# Completing a square for each off-diagonal term: one C–O π bond and one C–O σ bond of glycolic acid

Glycolic acid (C₂H₄O₃, SMILES OCC(=O)O, with its heavy atoms numbered from the left). Bond lengths in Å: C3–O4 1.20; C3–O5 1.33. We keep 4 electrons in 4 localized RHF/6-31G* orbitals, and freeze the other 36. Filled in the mean field: 1 = σ(C3–O5), 2 = π(C3–O4). Empty: 3 = π*(C3–O4), 4 = σ*(C3–O5). Only the repulsion integrals that round to at least 30 millihartree in size are kept, and the mean field of the others is included in h.

H = Σ h_pq E_pq + ½ Σ (pq|rs) (E_pq E_rs − δ_qr E_ps), where E_pq = a†_p↑ a_q↑ + a†_p↓ a_q↓. It is defined by these rounded integrals, in units of 10 millihartree, with h_pq = h_qp and (pq|rs) = (qp|rs) = (rs|pq). Any others are zero.
h11 = −266, h22 = −184, h33 = −156, h44 = −140, h14 = −3, h23 = −7
(11|11) = 88, (11|22) = 34, (11|33) = 47, (11|44) = 73, (22|22) = 62, (22|33) = 50, (22|44) = 39, (33|33) = 55, (33|44) = 50, (44|44) = 68
(14|14) = 17, (23|23) = 13, (34|34) = 3
(11|14) = −9, (11|23) = 9, (22|14) = 6, (22|23) = −10, (33|14) = 7, (33|23) = 3, (44|23) = 8

Proved bounds are rounded outwards, the gaps between them come from the printed numbers, and a number after “at most” is rounded up. Means, estimates and other approximate numbers below are rounded one at a time, so a list of them can miss its exact total in the last digit, and one that shows as zero may just be small. The bounds and gains that are used to compare choices come from unrounded coefficients, so a proof with rounded ones can differ from them. Choices that are combined are tuned again together, so their gains do not simply add.

The aim is to bound the lowest energy E with two up and two down electrons from below, by using the Cauchy–Schwarz inequality to trade every term that moves electrons for terms that only count them.

## A trial state

H is small enough to diagonalize numerically, so we use the ground state and its energy to choose a short trial state, allowing up to nine configurations and 30 determinants in all. For an upper bound, mix these configurations, where |2200⟩ means a†_1↑ a†_1↓ a†_2↑ a†_2↓ acting on the vacuum, and so on:
φ1 = |2200⟩
φ2 = |2020⟩
φ3 = |0202⟩
φ4 = |0022⟩
The determinant |2200⟩ has the energy −2·266 − 2·184 + 88 + 62 + 4·34 = −614. By the Slater–Condon rules, the lower triangle of ⟨φi|H + 614|φj⟩ is
φ1: 0
φ2: 13, 101
φ3: 17, 0, 252
φ4: 0, 17, 13, 339
Take ψ = 100 φ1 − 13 φ2 − 7 φ3 + φ4. Then ⟨ψ|H + 614|ψ⟩ = −28468 and ⟨ψ|ψ⟩ = 10219, so E ≤ −614 − 28468/10219 ≤ −616.78.

## The terms to pay for

Write a1 = a_1↑ and b1 = a_1↓, x1 = a1†a1 and y1 = b1†b1 for their occupations, x1′ = 1 − x1, and so on. Let D be the part of H that is diagonal in these occupations. The ground state can be taken even or odd under reversing all spins. Then a term and its mirror image have the same mean, so we add their coefficients, and we average over each determinant and its mirror image. Measured from −614, D has the values
|2200⟩ 0, |2↑↓0⟩ 42, |2↑0↓⟩ 82, |↑2↓0⟩ 88, |2020⟩ 101, |↑20↓⟩ 121, |↑↓20⟩ 122, |↑↓↓↑⟩ 131, |20↑↓⟩ 147, |↑↑↓↓⟩ 158, |↑↓↑↓⟩ 161, |↑↓02⟩ 193, |↑02↓⟩ 215, |2002⟩ 216, |0220⟩ 225, |02↑↓⟩ 227, |0202⟩ 252, |↑0↓2⟩ 253, |0↑2↓⟩ 256, |0↑↓2⟩ 287, |0022⟩ 339

The amplitude of a single hop can depend on the other occupations. Wherever the hop can act, we can rewrite it by using x + x′ = 1 and the fixed numbers of electrons: the x add up to 2 and the y add up to 2. We choose the form whose pieces will be cheapest, which usually means factors that are rarely 1 in ψ:
a3†a2: −14 + 18 x1 + 18 y1 − 20 y2 + 6 y3 + 16 x4 + 16 y4 becomes −2 x1′ − 10 y1′ + 28 y2′ + 2 y3′ + 8 y4
a4†a1: −6 − 18 y1 + 12 x2 + 12 y2 + 14 x3 + 14 y3 becomes 30 y1′ + 2 x2′ + 2 y3 − 12 y4

The rest of H is then Σ t (X + X†), with these terms.

| term | X | t | 2t ⟨X⟩ in ψ |
| --- | --- | --- | --- |
| 1 | a1†b4†b1a4 | 17 | 0.00 |
| 2 | a2†b3†b2a3 | 13 | 0.00 |
| 3 | a3†b3†b2a2 | 13 | −3.33 |
| 4 | a3†b4†b3a4 | 3 | 0.00 |
| 5 | a4†b4†b1a1 | 17 | −2.37 |
| 6 | a4†b4†b3a3 | 3 | 0.00 |
| 7 | x1′a3†a2 | −2 | 0.00 |
| 8 | y1′a3†a2 | −10 | 0.00 |
| 9 | y2′a3†a2 | 28 | 0.00 |
| 10 | y3′a3†a2 | 2 | 0.00 |
| 11 | y4a3†a2 | 8 | 0.00 |
| 12 | y1′a4†a1 | 30 | 0.00 |
| 13 | x2′a4†a1 | 2 | 0.00 |
| 14 | y3a4†a1 | 2 | 0.00 |
| 15 | y4a4†a1 | −12 | 0.00 |

## Choosing how to factor each term

If X = ±A†B, and α and β are positive with αβ ≥ t², then
α A†A + β B†B + t (X + X†) = (αA ± tB)†(αA ± tB)/α + (β − t²/α) B†B ≥ 0.
So the term can be traded for −α A†A − β B†B, which is diagonal. In a state where these two have the means p and q, the best ratio is α/β = q/p, and the trade costs 2|t| √(pq). We want the factoring with the smallest pq, among those with at most two fermion operators in each factor. To estimate p and q, use ψ, adding 0.001 to the probability of every determinant, without normalizing again, so that none is free.

Term 1, a1†b4†b1a4:
(b4a1)†(b1a4): ⟨x1y4⟩ ≈ 0.009 and ⟨x4y1⟩ ≈ 0.009, which costs about 0.31
−(b1†a1)†(b4†a4): ⟨x1y1′⟩ ≈ 0.009 and ⟨x4y4′⟩ ≈ 0.009, which costs about 0.31
(a4†a1)†(b4†b1): ⟨x1x4′⟩ ≈ 1.007 and ⟨y1y4′⟩ ≈ 1.007, which costs about 34.24
(b1†b4)†(a1†a4): ⟨y1′y4⟩ ≈ 0.0169 and ⟨x1′x4⟩ ≈ 0.0169, which costs about 0.57
−(a4†b4)†(a1†b1): ⟨x4′y4⟩ ≈ 0.009 and ⟨x1′y1⟩ ≈ 0.009, which costs about 0.31
(a4†b1†)†(a1†b4†): ⟨x4′y1′⟩ ≈ 0.009 and ⟨x1′y4′⟩ ≈ 0.009, which costs about 0.31
Take (b4a1)†(b1a4).

Term 3, a3†b3†b2a2:
(b3a3)†(b2a2): ⟨x3y3⟩ ≈ 0.02564 and ⟨x2y2⟩ ≈ 0.99236, which costs about 4.15
−(b2†a3)†(b3†a2): ⟨x3y2′⟩ ≈ 0.02564 and ⟨x2y3′⟩ ≈ 0.99236, which costs about 4.15
(a2†a3)†(b3†b2): ⟨x2′x3⟩ ≈ 0.0286 and ⟨y2y3′⟩ ≈ 0.9954, which costs about 4.39
(b2†b3)†(a3†a2): ⟨y2′y3⟩ ≈ 0.0286 and ⟨x2x3′⟩ ≈ 0.9954, which costs about 4.39
−(a2†b3)†(a3†b2): ⟨x2′y3⟩ ≈ 0.02564 and ⟨x3′y2⟩ ≈ 0.99236, which costs about 4.15
(a2†b2†)†(a3†b3†): ⟨x2′y2′⟩ ≈ 0.02564 and ⟨x3′y3′⟩ ≈ 0.99236, which costs about 4.15
Take (b3a3)†(b2a2).

Term 5, a4†b4†b1a1:
(b4a4)†(b1a1): ⟨x4y4⟩ ≈ 0.0139 and ⟨x1y1⟩ ≈ 1.0041, which costs about 4.02
−(b1†a4)†(b4†a1): ⟨x4y1′⟩ ≈ 0.0139 and ⟨x1y4′⟩ ≈ 1.0041, which costs about 4.02
(a1†a4)†(b4†b1): ⟨x1′x4⟩ ≈ 0.01689 and ⟨y1y4′⟩ ≈ 1.00711, which costs about 4.43
(b1†b4)†(a4†a1): ⟨y1′y4⟩ ≈ 0.01689 and ⟨x1x4′⟩ ≈ 1.00711, which costs about 4.43
−(a1†b4)†(a4†b1): ⟨x1′y4⟩ ≈ 0.0139 and ⟨x4′y1⟩ ≈ 1.0041, which costs about 4.02
(a1†b1†)†(a4†b4†): ⟨x1′y1′⟩ ≈ 0.0139 and ⟨x4′y4′⟩ ≈ 1.0041, which costs about 4.02
Take (b4a4)†(b1a1).

Term 8, y1′a3†a2:
(b1†a3)†(b1†a2): ⟨x3y1′⟩ ≈ 0.009 and ⟨x2y1′⟩ ≈ 0.014, which costs about 0.22
−(a2†b1†)†(a3†b1†): ⟨x2′y1′⟩ ≈ 0.009 and ⟨x3′y1′⟩ ≈ 0.014, which costs about 0.22
(y1′)†(a3†a2): ⟨y1′⟩ ≈ 0.0229 and ⟨x2x3′⟩ ≈ 0.9954, which costs about 3.02
(a2†a3)†(y1′): ⟨x2′x3⟩ ≈ 0.0286 and ⟨y1′⟩ ≈ 0.0229, which costs about 0.51
Take (b1†a3)†(b1†a2).

Term 9, y2′a3†a2:
(b2†a3)†(b2†a2): ⟨x3y2′⟩ ≈ 0.0256 and ⟨x2y2′⟩ ≈ 0.0090, which costs about 0.85
−(a2†b2†)†(a3†b2†): ⟨x2′y2′⟩ ≈ 0.0256 and ⟨x3′y2′⟩ ≈ 0.0090, which costs about 0.85
(y2′)†(a3†a2): ⟨y2′⟩ ≈ 0.03464 and ⟨x2x3′⟩ ≈ 0.99536, which costs about 10.40
(a2†a3)†(y2′): ⟨x2′x3⟩ ≈ 0.0286 and ⟨y2′⟩ ≈ 0.0346, which costs about 1.76
Take (b2†a3)†(b2†a2).

## Balancing the squares

Factor the other terms by the same rule. The bound will be the lowest value of what is left of D, so no determinant may be lowered too far. Each proof is tuned with a small margin for rounding and a slight preference for small α and β, which can lower its bound a little. With the ratios that suit ψ, |↑↓02⟩ would be left at about −48.2. Shifting the ratios numerically, to make the lowest value as high as possible, gives these.

| term | t | X | α A†A | β B†B | slack in ψ |
| --- | --- | --- | --- | --- | --- |
| 1 | 17 | (b4a1)†(b1a4) | 17 x1y4 | 17 x4y1 | 0.00 |
| 2 | 13 | (b3a2)†(b2a3) | 13 x2y3 | 13 x3y2 | 0.00 |
| 3 | 13 | (b3a3)†(b2a2) | 71.3 x3y3 | 2.38 x2y2 | 0.20 |
| 4 | 3 | −(b3†a3)†(b4†a4) | 0.5 x3y3′ | 18 x4y4′ | 0.00 |
| 5 | 17 | (b4a4)†(b1a1) | 113 x4y4 | 2.56 x1y1 | 0.73 |
| 6 | 3 | −(b3†a4)†(b4†a3) | 3.83 x4y3′ | 2.35 x3y4′ | 0.06 |
| 7 | −2 | −(a1†a2†)†(a1†a3†) | 9.7 x1′x2′ | 0.42 x1′x3′ | 0.00 |
| 8 | −10 | (b1†a3)†(b1†a2) | 1.18 x3y1′ | 85.3 x2y1′ | 0.41 |
| 9 | 28 | (b2†a3)†(b2†a2) | 28.9 x3y2′ | 27.13 x2y2′ | 0.48 |
| 10 | 2 | (b3†a3)†(b3†a2) | 32 x3y3′ | 0.13 x2y3′ | 0.13 |
| 11 | 8 | (b4a3)†(b4a2) | 39.1 x3y4 | 1.64 x2y4 | 0.01 |
| 12 | 30 | (b1†a4)†(b1†a1) | 40.4 x4y1′ | 22.28 x1y1′ | 0.20 |
| 13 | 2 | (a1†a2†)†(a2†a4†) | 15 x1′x2′ | 0.27 x2′x4′ | 0.01 |
| 14 | 2 | (b3a4)†(b3a1) | 15 x4y3 | 0.27 x1y3 | 0.01 |
| 15 | −12 | (b4a4)†(b4a1) | 8.48 x4y4 | 17 x1y4 | 0.04 |

What is left of D is
|2200⟩ −5.07, |2↑↓0⟩ −4.82, |2↑0↓⟩ 28.575, |↑2↓0⟩ 1.205, |2020⟩ −4.65, |↑20↓⟩ 27.255, |↑↓20⟩ −4.665, |↑↓↓↑⟩ 18.325, |20↑↓⟩ 51.92, |↑↑↓↓⟩ 10.5, |↑↓↑↓⟩ 44.56, |↑↓02⟩ −3.81, |↑02↓⟩ 27.725, |2002⟩ 37.13, |0220⟩ 36.49, |02↑↓⟩ 52.135, |0202⟩ −3.58, |↑0↓2⟩ 2.53, |0↑2↓⟩ 29.26, |0↑↓2⟩ −3.28, |0022⟩ −3.06
Its lowest value gives E ≥ −614 − 5.07 = −619.07. That is at most 2.29 below the upper bound. The slacks in the table account for 2.28, and determinants that are left above the lowest for 0.01.

## Looking for better squares

No ratios can do much better with these squares, because they can't rule out a mixture of determinants with about these probabilities, each including its mirror image, in which the terms lower the energy by as much as the squares allow:
|2200⟩ 0.941, |2↑↓0⟩ 0.0069, |2020⟩ 0.012, |↑↓20⟩ 0.019, |↑↑↓↓⟩ 0.000028, |↑↓02⟩ 0.021, |0202⟩ 0.000064, |0↑↓2⟩ 0.00011, |0022⟩ 0.00038
These are rounded, and any under 0.000001 are left out, so they may not add up to exactly 1.

A new square can help only if it rules that mixture out.
- Another factoring can help only if its pq is smaller for the mixture.
- Putting 1 = a†a + aa† between A† and B, for any spin orbital, gives factors with one more fermion operator, which lower fewer determinants.
- A square of two products lets its term lower the energy, whatever its sign in ψ. If the term doesn't really lower the energy, add a third product that cancels the other two on ψ. Its cross terms change other terms' coefficients.

For each term, we scan all the other factorings, and all the ways to insert 1 just once in its present factoring, to find which cost least for the mixture. We also scan the terms' factors for a third product that cancels well. The candidates are the most promising few of each kind, judged by their costs and by the terms' signs in ψ.

With the best unrounded ratios, the squares so far give about −619.01. Here are the candidates that the scan picks, with costs from the unrounded probabilities, and each with the rise from that when all the ratios are balanced again (computed, not proved).
1. Factor some of term 3 as (a2†b2†)†(a3†b3†). Its cost for the mixture goes from 4.44 to 2.83. Rise: 0.09.
2. Insert x1 + x1′ in term 3, for (b3a3a1)†(b2a2a1) + (a1†b3a3)†(a1†b2a2). Its cost for the mixture goes from 4.44 to 3.70. Rise: 0.10.
3. Factor some of term 5 as (a1†b1†)†(a4†b4†). Its cost for the mixture goes from 4.86 to 0.79. Rise: 0.78.
4. Insert x1 + x1′ in term 5, for −(a1†b4a4)†(x1b1). Its cost for the mixture goes from 4.86 to 3.48. Rise: 0.80.
5. Insert x1 + x1′ in term 12, for −(a1†b1†a4)†(x1b1†). Its cost for the mixture goes from 0.88 to 0.20. Rise: 0.45.
We add them in turn, largest rise first, and keep up to four that each gain more than 0.03 plus 6% of the gap to the upper bound, both alone and on top of those already kept. If together they close less than 15% of that gap, we keep none.
Take candidate 4, for a bound of about −618.21.

What can't be ruled out now is a mixture of determinants with about these probabilities, each including its mirror image, in which the terms lower the energy by as much as the squares allow:
|2200⟩ 0.957, |2↑0↓⟩ 0.000093, |↑↓20⟩ 0.033, |↑↓02⟩ 0.00046, |0202⟩ 0.0017, |0↑↓2⟩ 0.0068, |0022⟩ 0.00036
These are rounded, and any under 0.000001 are left out, so they may not add up to exactly 1.

With the best unrounded ratios, the squares so far give about −618.21. Here are the candidates that the scan picks, with costs from the unrounded probabilities, and each with the rise from that when all the ratios are balanced again (computed, not proved).
1. Factor some of term 3 as (a2†b2†)†(a3†b3†). Its cost for the mixture goes from 4.67 to 0.49. Rise: 0.41.
2. Insert x2 + x2′ in term 3, for −(a2†b3a3)†(x2b2). Its cost for the mixture goes from 4.67 to 3.32. Rise: 0.41.
3. Factor some of term 9 as −(a2†b2†)†(a3†b2†). Its cost for the mixture goes from 1.04 to 0.06. Rise: 0.41.
4. Insert x2 + x2′ in term 9, for −(a2†b2†a3)†(x2b2†). Its cost for the mixture goes from 1.04 to 0.15. Rise: 0.29.
5. Insert y4 + y4′ in term 12, for (b1†b4a4)†(b1†b4a1) + (b1†b4†a4)†(b1†b4†a1). Its cost for the mixture goes from 0.74 to 0.09. Rise: 0.37.
Take candidate 2, for a bound of about −617.80.

We allow only two rounds, so we stop here.

## The improved proof

| term | t | X | α A†A | β B†B | slack in ψ |
| --- | --- | --- | --- | --- | --- |
| 1 | 17 | (b4a1)†(b1a4) | 17 x1y4 | 17 x4y1 | 0.00 |
| 2 | 13 | (b3a2)†(b2a3) | 13 x2y3 | 13 x3y2 | 0.00 |
| 3 | 13 | −(a2†b3a3)†(x2b2) | 80.3 x2′x3y3 | 2.11 x2y2 | 0.09 |
| 4 | 3 | −(b3†a3)†(b4†a4) | 0.32 x3y3′ | 29 x4y4′ | 0.00 |
| 5 | 17 | −(a1†b4a4)†(x1b1) | 191 x1′x4y4 | 1.52 x1y1 | 0.07 |
| 6 | 3 | −(b3†a4)†(b4†a3) | 6.51 x4y3′ | 1.39 x3y4′ | 0.05 |
| 7 | −2 | −(a1†a2†)†(a1†a3†) | 1.93 x1′x2′ | 2.08 x1′x3′ | 0.01 |
| 8 | −10 | (b1†a3)†(b1†a2) | 5.08 x3y1′ | 19.7 x2y1′ | 0.09 |
| 9 | 28 | (b2†a3)†(b2†a2) | 19.9 x3y2′ | 39.4 x2y2′ | 0.33 |
| 10 | 2 | (b3†a3)†(b3†a2) | 19 x3y3′ | 0.22 x2y3′ | 0.22 |
| 11 | 8 | (b4a3)†(b4a2) | 7.68 x3y4 | 8.34 x2y4 | 0.04 |
| 12 | 30 | (b1†a4)†(b1†a1) | 18.08 x4y1′ | 49.8 x1y1′ | 0.09 |
| 13 | 2 | (a1†a2†)†(a2†a4†) | 5.4 x1′x2′ | 0.75 x2′x4′ | 0.01 |
| 14 | 2 | (b3a4)†(b3a1) | 5.4 x4y3 | 0.75 x1y3 | 0.01 |
| 15 | −12 | (b4a4)†(b4a1) | 6.24 x4y4 | 23.1 x1y4 | 0.03 |

What is left of D is
|2200⟩ −3.85, |2↑↓0⟩ −3.325, |2↑0↓⟩ 10.195, |↑2↓0⟩ 27.3, |2020⟩ −3.61, |↑20↓⟩ 32.405, |↑↓20⟩ 9.62, |↑↓↓↑⟩ 32.055, |20↑↓⟩ 75.53, |↑↑↓↓⟩ 25.68, |↑↓↑↓⟩ 40.195, |↑↓02⟩ −2.76, |↑02↓⟩ 32.66, |2002⟩ 144.63, |0220⟩ 170.72, |02↑↓⟩ 144.59, |0202⟩ −2.28, |↑0↓2⟩ 55.325, |0↑2↓⟩ 119.66, |0↑↓2⟩ −1.74, |0022⟩ −2.01
Its lowest value gives E ≥ −614 − 3.85 = −617.85. That is at most 1.07 below the upper bound. The slacks in the table account for 1.04, and determinants that are left above the lowest for 0.01. Rounding accounts for the remaining 0.02.

## Result

So −617.85 ≤ E ≤ −616.78 is proved for this Hamiltonian. The window is 1.07 wide (about 11 millihartree), against the 2.78 by which the upper bound lies below the lowest determinant. Diagonalizing in floating point gives E ≈ −616.82, which isn't part of the proof.